Order of two Bloch levels at Γ in a body-centred cubic lattice with space group I4̄3d

A particle in the infinite continuum has H = −∇² + V, with

V = −2.5 C₁ + C₂
C₁ = sin 2x cos y sin z + cyclic
C₂ = sin 3x cos y + cos 3x sin z + cyclic

Lengths are in units of a/2π and energies of (2πħ/a)²/2m, for a cube of side a. Reciprocal vectors G = (h, j, l) have integer entries with h + j + l even, and |G|² = h² + j² + l².

At Bloch vector k = (0, 0, 0), sector A is odd under (x, y, z) → (−y + 3π/2, −x + π/2, z + π/2), (−z + π/2, y + π/2, −x + 3π/2) and (x + π/2, −z + 3π/2, −y + π/2). Sector B is even under (−y + 3π/2, −x + π/2, z + π/2) and (y + π/2, −x + 3π/2, −z + π/2). Bound their lowest levels, E_A and E_B, and Δ = E_B − E_A. “+ cyclic” adds the two images, under x → y → z → x, of all the terms before it in its sum.

Bounds are rounded outwards (lower ones down, upper ones up), and each term in a sum's upper bound is rounded up. Percentages and bounds on Δ come from the printed numbers.

Term by term V ≥ −(2.5×3 + 1×6) = −13.5, and subdividing the cell proves V ≥ v = −5.42.

Sector A has symmetrized waves of kinetic energy 2, 4, 10, …, of which eight are needed.

function | kinetic energy t | mean square
f₁ = sin(x + y) + sin(x − y) + cyclic | 2 | 3
f₂ = cos 2x + cos 2y + cos 2z | 4 | 3/2
f₃ = sin 3x cos y − cos 3x sin z + cyclic | 10 | 3/2
f₄ = sin 2x sin 2y sin 2z | 12 | 1/8
f₅ = sin 3x sin 2y cos z + cos 3x sin y sin 2z + cyclic | 14 | 3/4
f₆ = cos 3x cos 2y sin z + sin 3x cos y cos 2z + cyclic | 14 | 3/4
f₇ = sin 4x cos y sin z + cyclic | 18 | 3/8
f₈ = cos 4x cos 2y + cos 4x cos 2z + cyclic | 20 | 3/2

C₁f₁ = (1/2) f₁ + (1/2) f₃ + (3/2) f₄ − (1/2) f₆
C₂f₁ = f₂ + f₅ + 2 f₇ − (1/2) f₈
Vf₁ = −1.25 f₁ + f₂ − 1.25 f₃ − 3.75 f₄ + f₅ + 1.25 f₆ + 2 f₇ − 0.5 f₈

So f₁ has energy θ = 2 − 1.25 = 0.75, and squared couplings (after normalization) w₂ = 1²/2 = 0.5, w₃ = 1.25²/2 = 0.78125, w₄ = 3.75²/24 = 0.5859375, w₅ = 1²/4 = 0.25, w₆ = 1.25²/4 = 0.390625, w₇ = 2²/8 = 0.5 and w₈ = 0.5²/2 = 0.125. W = V − v is nonnegative with mean 4.17 in f₁, so Cauchy–Schwarz gives W ≥ |Wf₁⟩⟨Wf₁|/⟨f₁, Wf₁⟩ (Aronszajn). This rank-one term lifts the lowest level of −∇² + v from −3.42 to at least E, for any E between that and the next level, −1.42, at which Σ w/(t + v − E) ≤ 4.17²/(E + 3.42) − 4.17. At E = −1.53 the left side is 0.5/0.11 + 0.78125/6.11 + 0.5859375/8.11 + 0.640625/10.11 + 0.5/14.11 + 0.125/16.11 ≤ 4.546 + 0.128 + 0.073 + 0.064 + 0.036 + 0.008 = 4.855 and the right is at least 5.03, so E_A ≥ −1.53. V averages 0 in f₂, so f₁ + u f₂ has energy (0.75 + u + 2 u²)/(1 + 0.5 u²), and u = −0.29 gives E_A ≤ 0.61.

Sector B starts at t = 0, 2, 4, …, of which six are needed.

function | t | mean square
g₁ = 1 | 0 | 1
g₂ = sin 2x cos y sin z + sin x sin 2y cos z | 6 | 1/4
g₃ = cos x sin y sin 2z | 6 | 1/8
g₄ = sin 3x cos y + sin x cos 3y | 10 | 1/2
g₅ = cos 3x sin z + sin 3y cos z | 10 | 1/2
g₆ = cos x sin 3z + sin y cos 3z | 10 | 1/2

C₁g₁ = g₂ + g₃
C₂g₁ = g₄ + g₅ + g₆
Vg₁ = −2.5 g₂ − 2.5 g₃ + g₄ + g₅ + g₆

Here θ = 0, and w₂ = 2.5²/4 = 1.5625, w₃ = 2.5²/8 = 0.78125, w₄ = 1²/2 = 0.5, w₅ = 1²/2 = 0.5 and w₆ = 1²/2 = 0.5. Now W has mean 5.42, and E = −3.43 lies between −5.42 and −3.42. The sum is 2.34375/4.01 + 1.5/8.01 ≤ 0.585 + 0.188 = 0.773, against 5.42²/1.99 − 5.42 ≥ 9.342, so E_B ≥ −3.43. V averages −0.3125 in g₂, so g₁ + u g₂ has energy (−1.25 u + 1.421875 u²)/(1 + 0.25 u²), and u = 0.42 gives E_B ≤ −0.26.

So far −4.04 ≤ Δ ≤ 1.27, which leaves the order open. Now let P project on a sector's n functions of least kinetic energy, listed above or not. Ritz's upper bound ignores the rest. Schur's lower bound keeps the couplings to them, but lowers V to −5.42 among them. Aronszajn's lowers W = V + 5.42 ≥ 0 to WP(PWP)⁻¹PW, and also bounds the second level, which Temple's inequality needs.

sector | n | Ritz (upper) | Schur | Aronszajn | Temple | (upper − best lower)/splitting | time
A | 1 | 0.75 | −1.66 | −1.53 | no bound | 251% | 4 ms
A | 3 | 0.51 | 0.23 | 0.25 | −0.20 | 29% | 4 ms
A | 7 | 0.382 | 0.310 | 0.314 | 0.122 | 7.5% | 4 ms
A | 16 | 0.3318 | 0.3306 | 0.3306 | 0.3223 | 0.13% | 5 ms
A | 36 | 0.330818 | 0.330802 | 0.330802 | 0.330601 | 0.0018% | 6 ms
B | 1 | 0.00 | −3.43 | −3.43 | no bound | 377% | 4 ms
B | 3 | 0.00 | −1.43 | −1.22 | −13.04 | 134% | 4 ms
B | 7 | −0.41 | −0.73 | −0.70 | −1.15 | 32% | 5 ms
B | 18 | −0.568 | −0.583 | −0.582 | −0.656 | 1.5% | 7 ms
B | 43 | −0.57818 | −0.57920 | −0.57918 | −0.58807 | 0.11% | 12 ms
B | 98 | −0.5790113 | −0.5790198 | −0.5790197 | −0.5791704 | 0.00092% | 31 ms

Hence −0.9098377 ≤ Δ ≤ −0.9098133, and B is lower. Among all the levels at this k (uncertified), E_A is band 2 and E_B is band 1.

First-order perturbation theory gives Δ = −0.75. Second order gives 0.75 − 0.5/2 − 0.78125/8 − 0.5859375/10 − 0.640625/12 − 0.5/16 − 0.125/18 ≈ 0.2522 for A, which is provably too low, by about 8.6% of |Δ|. For B it gives 0 − 2.34375/6 − 1.5/10 ≈ −0.5406, which is provably too high, by about 4.2% of |Δ|.

Against E_A ≈ 0.3308, at n = 7 the Ritz value, 0.3816, is 0.0508 too high and the Schur bound, 0.3104, is 0.0204 too low. The omitted part of the state has mean kinetic energy 19 and mean potential −0.4 (uncertified), where the bound assumes −5.42. Giving every omitted function the least of their kinetic energies, 18, makes the Schur bound 0.3068, which multiplies its error by 1.2. Using the floor −13.5 instead makes the Schur bound 0.1843, which multiplies its error by 7.2.